Exactly solvable pieces for the spin-1/2 Heisenberg model on the anisotropic J₁–J₂ square lattice, J = (3/4, 1/2, 1)

Spins 1/2 sit on the infinite anisotropic J₁–J₂ square lattice (chains coupled by rungs and diagonals). Its 2D cell has one site (A), and A(1,0) is A shifted by (1,0) cells. Each cell's four bonds form three symmetry classes:
class 1, J₁ = 3/4: A–A(1,0) (making chains)
class 2, J₂ = 1/2: A–A(0,1) (making chains)
class 3, J₃ = 1: A–A(1,1), A–A(1,−1) (second neighbours, making separate nets)
H = Σ J Sᵢ·Sⱼ counts each bond once, with ħ = 1. Bound the ground-state energy per site, e.

Decimal bounds are rounded outwards (lower ones down, upper ones up). Gaps and percentages come from the printed numbers.

Let cₖ be the mean of ⟨S·S⟩ over class k. The classes have 1, 1 and 2 bonds per site, so e = (3/4)c₁ + (1/2)c₂ + 2c₃. An operator inequality on a small piece, averaged over its symmetry copies, constrains c₁, c₂ and c₃ in any state. Minimizing e under such constraints gives a lower bound. A piece's sites are numbered as listed, and a sum of spins shares its letter with its quantum number.

Single bonds allow −3/4 ≤ c₁, c₂, c₃ ≤ 1/4, so e ≥ −39/16, with the optimum c = (−3/4, −3/4, −3/4).

Stars.
(a) On the six-arm star {A, A(1,0), A(−1,0), A(1,1), A(1,−1), A(−1,1), A(−1,−1)}, K = S₂+…+S₇ and T = S₁+K give S₁·K = (1/2)T(T+1) − (1/2)K(K+1) − 3/8, with minimum −2 at (K, T) = (3, 5/2) (next −3/2 at (2, 3/2), then −1 at (1, 1/2)). Its bonds 1–2, 1–3 (class 1) and 1–4, 1–5, 1–6, 1–7 (class 3) give 2c₁ + 4c₃ ≥ −2, which the last optimum's −9/2 violates.
(b) The six-arm star {A, A(0,1), A(0,−1), A(1,1), A(1,−1), A(−1,1), A(−1,−1)} has the levels of (a). Its bonds 1–2, 1–3 (class 2) and 1–4, 1–5, 1–6, 1–7 (class 3) give 2c₂ + 4c₃ ≥ −2, which the last optimum's −9/2 violates.
(c) On the eight-arm star {A, A(1,0), A(−1,0), A(0,1), A(0,−1), A(1,1), A(1,−1), A(−1,1), A(−1,−1)}, K = S₂+…+S₉ and T = S₁+K give S₁·K = (1/2)T(T+1) − (1/2)K(K+1) − 3/8, with minimum −5/2 at (K, T) = (4, 7/2) (next −2 at (3, 5/2), then −3/2 at (2, 3/2)). Its bonds 1–2, 1–3 (class 1), 1–4, 1–5 (class 2) and 1–6, 1–7, 1–8, 1–9 (class 3) give 2c₁ + 2c₂ + 4c₃ ≥ −5/2, which the last optimum's −6 violates.
By (a), (b) and (c), e = (1/4)(2c₁ + 4c₃) + (1/8)(2c₂ + 4c₃) + (1/8)(2c₁ + 2c₂ + 4c₃) ≥ −1/2 − 1/4 − 5/16 = −17/16, now at c = (−1/4, −1/4, −3/8).

Simplices.
(d) On the triangle {A, A(−1,0), A(0,1)}, T = S₁+S₂+S₃ gives S₁·S₂ + S₁·S₃ + S₂·S₃ = (1/2)T(T+1) − 9/8, with minimum −3/4 at T = 1/2 (next 3/4 at 3/2). Its bonds 1–2 (class 1), 1–3 (class 2) and 2–3 (class 3) give c₁ + c₂ + c₃ ≥ −3/4, which the last optimum's −7/8 violates.
The new optimum also rests on a piece of an earlier kind.
(e) On the four-arm star {A, A(1,1), A(1,−1), A(−1,1), A(−1,−1)}, K = S₂+S₃+S₄+S₅ and T = S₁+K give S₁·K = (1/2)T(T+1) − (1/2)K(K+1) − 3/8, with minimum −3/2 at (K, T) = (2, 3/2) (next −1 at (1, 1/2), then 0 at (0, 1/2)). Its four bonds of class 3 give 4c₃ ≥ −3/2, which the last optimum's −3/2 just meets.
By (e), (a) and (d), e = (1/4)(4c₃) + (1/8)(2c₁ + 4c₃) + (1/2)(c₁ + c₂ + c₃) ≥ −3/8 − 1/4 − 3/8 = −1, now at c = (−1/4, −1/8, −3/8).

Complete multipartite pieces.
(f) On the square pyramid {A, A(1,0), A(−1,0), A(0,1), A(0,−1)}, K = S₂+S₃, L = S₄+S₅ and T = S₁+K+L give S₁·K + S₁·L + K·L = (1/2)T(T+1) − (1/2)L(L+1) − (1/2)K(K+1) − 3/8, with minimum −2 at (K, L, T) = (1, 1, 1/2) (next −1 at (0, 1, 1/2)), up to swapping like groups of sites. Its bonds 1–2, 1–3 (class 1), 1–4, 1–5 (class 2) and 2–4, 2–5, 3–4, 3–5 (class 3) give 2c₁ + 2c₂ + 4c₃ ≥ −2, which the last optimum's −9/4 violates.
By (e), (a) and (f), e = (1/8)(4c₃) + (1/8)(2c₁ + 4c₃) + (1/4)(2c₁ + 2c₂ + 4c₃) ≥ −3/16 − 1/4 − 1/2 = −15/16, now at c = (−1/4, 0, −3/8).

Pieces with weighted inner bonds.
(g) On the 7-site piece {A, A(1,0), A(1,1), A(1,−1), A(−1,0), A(−1,1), A(−1,−1)}, K = S₃+S₄, L = S₂+K, M = S₆+S₇, N = S₅+M, P = L+N and T = S₁+P give 3S₁·P + S₅·M + S₂·K = (3/2)T(T+1) − (3/2)P(P+1) + (1/2)N(N+1) − (1/2)M(M+1) + (1/2)L(L+1) − (1/2)K(K+1) − 15/8, with minimum −5 at (K, L, M, N, P, T) = (1, 1/2, 1, 1/2, 1, 1/2), (1, 1/2, 1, 3/2, 2, 3/2) and (1, 3/2, 1, 3/2, 3, 5/2) (next −4 at (0, 1/2, 1, 1/2, 1, 1/2) and (0, 1/2, 1, 3/2, 2, 3/2)), up to swapping like groups of sites. Its bonds 1–2, 1–5 (class 1), 2–3, 2–4, 5–6, 5–7 (class 2) and 1–3, 1–4, 1–6, 1–7 (class 3), counted with their weights, give 6c₁ + 4c₂ + 12c₃ ≥ −5, which the last optimum's −6 violates.
By (e) and (g), e = (1/8)(4c₃) + (1/8)(6c₁ + 4c₂ + 12c₃) ≥ −3/16 − 5/8 = −13/16, now at c = (−1/20, −1/20, −3/8).

Trial states give upper bounds.
Put A up, reversing with each step along the first axis. Then 1 of 1, 0 of 1 and 2 of 2 bonds are antiparallel, so c = (−1/4, 1/4, −1/4) and e ≤ −9/16 = −0.5625.
On each antiparallel bond, with i up and j down, now apply exp(−2iθ SˣᵢSʸⱼ), and write s = sin θ, u = cos θ. These gates commute, and a partner of spin S shortens a site's mean spin by u^(2S). Summing 2S over a site's partners gives m = 6. With g = uᵐ⁻¹, a gated bond's ⟨S·S⟩ is multiplied by gᵢgⱼ + s(gᵢ + gⱼ), and any other's by u^(2S) for each partner that its ends don't share:
  c₁ = −(1/4)u¹⁰ − (1/2)su⁵
  c₂ = (1/4)u⁴
  c₃ = −(1/4)u¹⁰ − (1/2)su⁵
At s = 0.19, c ≈ (−0.2947, 0.2323, −0.2947) and e ≤ −0.6942.
Or isolate the squares {A, A(2,0), A(1,1), A(1,−1)} and {A(1,0), A(1,2), A(0,1), A(2,1)}, repeated by (2,2) and (2,−2). Rotation-averaged ground states make all other bonds vanish. On {A, A(2,0), A(1,1), A(1,−1)}, K = S₁+S₂, L = S₃+S₄ and T = K+L give K·L = (1/2)T(T+1) − (1/2)L(L+1) − (1/2)K(K+1), with minimum −2 at (K, L, T) = (1, 1, 0). So e ≤ (−2 × 2)/8 = −1/2 = −0.5.

Each row keeps the pieces above it, except in the last column. Gaps run from the exact fractions above to the −0.6942 of the gated state, relative to its magnitude.
pieces added | inequalities kept for these pieces (the strongest for each left side) | e ≥ | gap | e ≥ from these and single bonds
single bonds | 6 | −2.4375 | 251% | −2.4375
stars | 18 | −1.0625 | 53% | −1.0625
simplices | 1 | −1.0000 | 44% | −1.5625
complete multipartite pieces | 7 | −0.9375 | 35% | −1.0625
pieces with weighted inner bonds | 109 | −0.8125 | 17% | −0.8438
The last column also rests on:
  4c₃ ≥ −2, from equal weights on the square {A, A(2,0), A(1,1), A(1,−1)} (opposite corners first)
  −4c₁ − 4c₂ + 4c₃ ≥ −2, from weights 1 (2–4, 2–5, 3–4, 3–5) and −2 (1–2, 1–3, 1–4, 1–5) on the square pyramid {A, A(1,0), A(−1,0), A(0,1), A(0,−1)}
  4c₁ + 4c₂ + 12c₃ ≥ −5, from weights 2 (1–2, 1–3, 1–4, 1–5, 1–6, 1–7, 1–8, 1–9) and 1 (6–8, 6–9, 7–8, 7–9) on the 9-site piece {A, A(1,1), A(1,−1), A(−1,1), A(−1,−1), A(1,0), A(−1,0), A(0,1), A(0,−1)}
  for simplices, e = (1/4)(−c₂) + (5/4)c₃ + (3/4)(c₁ + c₂ + c₃) ≥ −1/16 − 15/16 − 9/16 = −25/16
  for complete multipartite pieces, e = (1/4)(−c₂) + (1/8)(4c₃) + (3/8)(2c₁ + 2c₂ + 4c₃) ≥ −1/16 − 1/4 − 3/4 = −17/16
  for pieces with weighted inner bonds, e = (1/32)(−4c₁ − 4c₂ + 4c₃) + (1/8)(6c₁ + 4c₂ + 12c₃) + (1/32)(4c₁ + 4c₂ + 12c₃) ≥ −1/16 − 5/8 − 5/32 = −27/32
Of the inequalities kept in all rows together, 125 aren't printed above, as no bound in the table needs them.

So −0.8125 ≤ e ≤ −0.6942. The gated state leaves slack 0.3212 in (e) and 0.6246 in (g). Multiplied by 1/8 and 1/8, that is 34% and 66% of the gap of 0.1183. With e ≤ −0.6942, single bonds and the lettered inequalities force −0.724 ≤ c₁ ≤ 0.242; c₂ ≥ −0.564; −0.375 ≤ c₃ ≤ −0.138.

Varying J₂ alone also uses:
  3c₁ + 4c₂ + 4c₃ ≥ −9/4, from weights 3 (1–2) and 1 (1–3, 1–4, 1–5, 1–6, 2–3, 2–4, 2–5, 2–6) on the 6-site piece {A, A(1,0), A(0,1), A(0,−1), A(1,1), A(1,−1)}
  4c₁ + 6c₂ + 12c₃ ≥ −5, from weights 3 (1–2, 1–3, 1–4, 1–5, 1–6, 1–7) and 1 (2–3, 2–4, 5–6, 5–7) on the 7-site piece {A, A(0,1), A(1,1), A(−1,1), A(0,−1), A(1,−1), A(−1,−1)}
  6c₁ + 6c₂ + 8c₃ ≥ −4, from weights 2 (1–2, 1–3, 1–4, 1–5, 1–6, 1–7, 1–8, 1–9) and 1 (2–3, 4–5, 6–7, 8–9) on the four-triangle windmill {A, A(1,0), A(1,−1), A(−1,0), A(−1,1), A(0,1), A(1,1), A(0,−1), A(−1,−1)}
The bound is then a broken line:
J₂ | optimal c | e ≥
0 to 1/2 | (−1/4, 1/4, −3/8) | −15/16 + (1/4)J₂
1/2 to 11/12 | (−1/20, −1/20, −3/8) | −63/80 − (1/20)J₂
11/12 to 21/20 | (−1/8, −1/8, −5/16) | −23/32 − (1/8)J₂
21/20 to 11/10 | (−1/20, −1/4, −11/40) | −47/80 − (1/4)J₂
11/10 to 2 | (1/4, −1/2, −1/4) | −5/16 − (1/2)J₂